An infinite chain with unequal bonds of AlP, with a cell of 9.8 bohr and model ions

The chain runs along x with period a = 9.8 bohr, and each cell holds Al at (0, 0, 0) and P at (0.4, 0, 0), given as (x/a, y, z) with y and z in bohr. The atoms are clamped model ions, with Z = 3, r_c = 1.15 for Al, and Z = 5, r_c = 0.9 for P. They repel as point charges, and attract an electron by −Z[erf(2r/r_c + 2) + erf(2r/r_c − 2)]/2r. Electrons, N = 8 per cell, move in all of three-dimensional space with kinetic energy p²/2 and repulsion 1/r (atomic units). Bound the ground-state energy per cell, e, in the limit of long periodic supercells. Then do the same for a second geometry (zigzag chain), with N = 8. That chain runs along x with period a = 7.4 bohr, and each cell holds Al at (0, 1.1, 0) and P at (1/2, −1.1, 0), given as (x/a, y, z) with y and z in bohr.

Bounds are rounded outwards (lower ones down, upper ones up). Gaps, percentages and bounds on energy differences come from the printed numbers.

From below. Replace the repulsion by erf(r/s)/r with s = 1.9, which is smaller and has a positive Fourier transform. Its energy then lies above its tangent at any reference charge (Onsager). Neutralize each ion by Gaussian clouds ∝ exp(−r²/w²), with the charges Al 3 (w = 2.7); P 5 (w = 1.7). The electrons become independent, and a cloud of charge q adds q erf(r/√(w² + s²))/r to its ion's potential, which makes it short-ranged:

r | 0.6 | 1 | 2 | 4 | 5
Al | 0.57 | −0.073 | −0.56 | −0.065 | −0.019
P | 0.73 | −1.0 | −0.67 | −0.033 | −0.0055

The constants per cell are −N/(s√π) = −2.376 for the electrons' self-energy, −5.793 for the clouds', and 0.583 from the leftover repulsions Σqq′ erfc(d/√(w² + w′² + s²))/d between sites at distance d. They come from these pairs, at unrounded d:

pair | d | number per cell | energy
Al–P | 3.920 | 1 | 0.518
Al–P | 5.880 | 1 | 0.064
Al–Al | 9.800 | 1 | 0.001
others | – | – | 2×10⁻⁵

Neumann walls can only lower the levels, so cut space at a centred tube of cross-section 12 × 12. Outside it the potential exceeds −0.0059, so nothing there lies below the Fermi level, −0.146. Each screened ion's potential is negative from the walls on, so adding its mirror images lowers the potential inside and makes it periodic. Those bands are certified with 3795 cosine and plane waves, where a Schur complement for the others costs 0.0019, and on 15 k-points, where concavity in k costs 0.0018. With both allowances they sum to at least −2.254, and the occupied ones, with all but the farthest waves' part of that complement, are:

band | parity | near k = 0 | sampled range | electrons | energy
1 | even in y, even in z | −0.564 | −0.564 to −0.562 | 2 | −1.127
2 | even in y, even in z | −0.238 | −0.281 to −0.238 | 2 | −0.523
3 | even in y, odd in z | −0.155 | −0.155 to −0.146 | 2 | −0.301
4 | odd in y, even in z | −0.155 | −0.155 to −0.146 | 2 | −0.301
The energies total −2.252. Concavity, the farthest waves and rounding take off another 0.002.

From above. Take Bloch orbitals that vanish on the walls (3266 waves, periodic parts frozen around each of 5 k-points). Confining the electric field to the tube can only raise its energy (Thomson), which bounds the electrostatics by an Ewald sum over mirror images, whose cores only repel. The freezing damps exchange at separation r by no more than a factor 1 − (r/26)², and what lies beyond is negative and dropped.

trial state | kinetic | ions and Hartree ≤ | exchange ≤ | e ≤ | time
unpolarized | 2.738 | −8.723 | −1.851 | −7.83 | 5 s

The lower bound depends on the clouds as follows, each with its own s. The sums list the three constants in the order above, and gaps are relative to the trial state's exchange energy.

clouds | s | constants + bands | e ≥ | gap to −7.83, over 1.851 | time
points (w = 0) | 2.6 | −1.736 − 7.378 + 0.130 − 1.858 | −10.85 | 163% | 11 s
Al 3 (w = 2.7); P 5 (w = 1.7) | 1.9 | −2.376 − 5.793 + 0.583 − 2.254 | −9.84 | 109% | 12 s
Al 1.6 (w = 2.2) + 1.4 (w = 3.4); P 5 (w = 1.7) | 1.9 | −2.376 − 5.778 + 0.627 − 2.314 | −9.85 | 109% | 12 s

At fixed clouds, s trades two losses, measured here in the best trial state: the dropped repulsion erfc(r/s)/r, mirror images included, and the energy of the density's fluctuations about its mean.

s | dropped repulsion | fluctuations | constants + bands | e ≥
0.85 | 0.174 | 3.61 | −5.310 − 6.829 + 0.387 − 0.471 | −12.23
1.3 | 0.407 | 1.92 | −3.472 − 6.420 + 0.453 − 0.939 | −10.38
1.9 | 0.846 | 1.02 | −2.376 − 5.793 + 0.583 − 2.254 | −9.84
2.4 | 1.29 | 0.675 | −1.881 − 5.278 + 0.728 − 3.719 | −10.15
2.8 | 1.67 | 0.509 | −1.612 − 4.894 + 0.865 − 4.931 | −10.58

The walls can also be moved in. The spreads are the electrons' uncertified rms y and z.

tube | potential outside ≥ | e ≥ (Neumann) | spread | e ≤ (Dirichlet) | spread
7 × 7 | −0.19 | −10.23 | 1.52, 1.52 | −7.33 | 1.26, 1.26
10 × 10 | −0.025 | −9.87 | 1.51, 1.51 | −7.78 | 1.44, 1.44
12 × 12 | −0.0059 | −9.84 | 1.48, 1.48 | −7.83 | 1.50, 1.50

So −9.84 ≤ e ≤ −7.83, a gap of 0.251 per electron. Per cell it is 109% of the trial exchange energy and 26% of the upper bound's size. Narrowing the tube to 7 × 7 costs 0.39 below and 0.50 above. At s = 1.9 the two losses make up 42.1% and 50.7% of the gap, and the band sum's allowances 0.2%, which leaves 7.0% for the rest.

The second chain. With s = 1.8 and the clouds Al 3 (w = 2.6); P 5 (w = 1.7), the pair terms include 0.627 from 2 Al–P at 4.305, 0.013 from 1 Al–Al at 7.400 and 0.002 from 1 P–P at 7.400. In a tube of 15 × 12, the floor outside is −0.0042 and the bands fill to −0.103:

band | parity | near k = 0 | sampled range | electrons | energy
1 | even in z | −0.536 | −0.536 to −0.512 | 2 | −1.050
2 | even in z | −0.189 | −0.309 to −0.189 | 2 | −0.509
3 | even in z | −0.177 | −0.177 to −0.138 | 2 | −0.319
4 | odd in z | −0.143 | −0.143 to −0.103 | 2 | −0.250
The energies total −2.128. Concavity, the farthest waves and rounding take off another 0.002.

trial state | kinetic | ions and Hartree ≤ | exchange ≤ | e ≤ | time
unpolarized | 2.810 | −8.791 | −1.980 | −7.96 | 5 s

clouds | s | constants + bands | e ≥ | gap to −7.96, over 1.980 | time
points (w = 0) | 2.5 | −1.805 − 7.673 + 0.104 − 1.575 | −10.95 | 151% | 11 s
Al 3 (w = 2.6); P 5 (w = 1.7) | 1.8 | −2.508 − 5.937 + 0.642 − 2.130 | −9.94 | 100% | 11 s

s | dropped repulsion | fluctuations | constants + bands | e ≥
0.81 | 0.172 | 3.74 | −5.572 − 6.908 + 0.410 − 0.435 | −12.51
1.3 | 0.444 | 1.81 | −3.472 − 6.463 + 0.502 − 0.956 | −10.39
1.8 | 0.842 | 1.03 | −2.508 − 5.937 + 0.642 − 2.130 | −9.94
2.2 | 1.22 | 0.709 | −2.052 − 5.513 + 0.787 − 3.335 | −10.12
2.7 | 1.76 | 0.474 | −1.672 − 5.015 + 1.009 − 4.952 | −10.63

tube | potential outside ≥ | e ≥ (Neumann) | spread | e ≤ (Dirichlet) | spread
10 × 7 | −0.17 | −10.16 | some at the floor | −7.62 | 1.71, 1.26
13 × 10 | −0.020 | −9.96 | 1.71, 1.53 | −7.93 | 1.76, 1.47
15 × 12 | −0.0042 | −9.94 | 1.69, 1.51 | −7.96 | 1.78, 1.52

So −9.94 ≤ e ≤ −7.96, a gap of 0.248 per electron. Per formula unit, the second energy minus the first lies between −2.11 and 1.88, though the upper bounds alone differ by −0.13.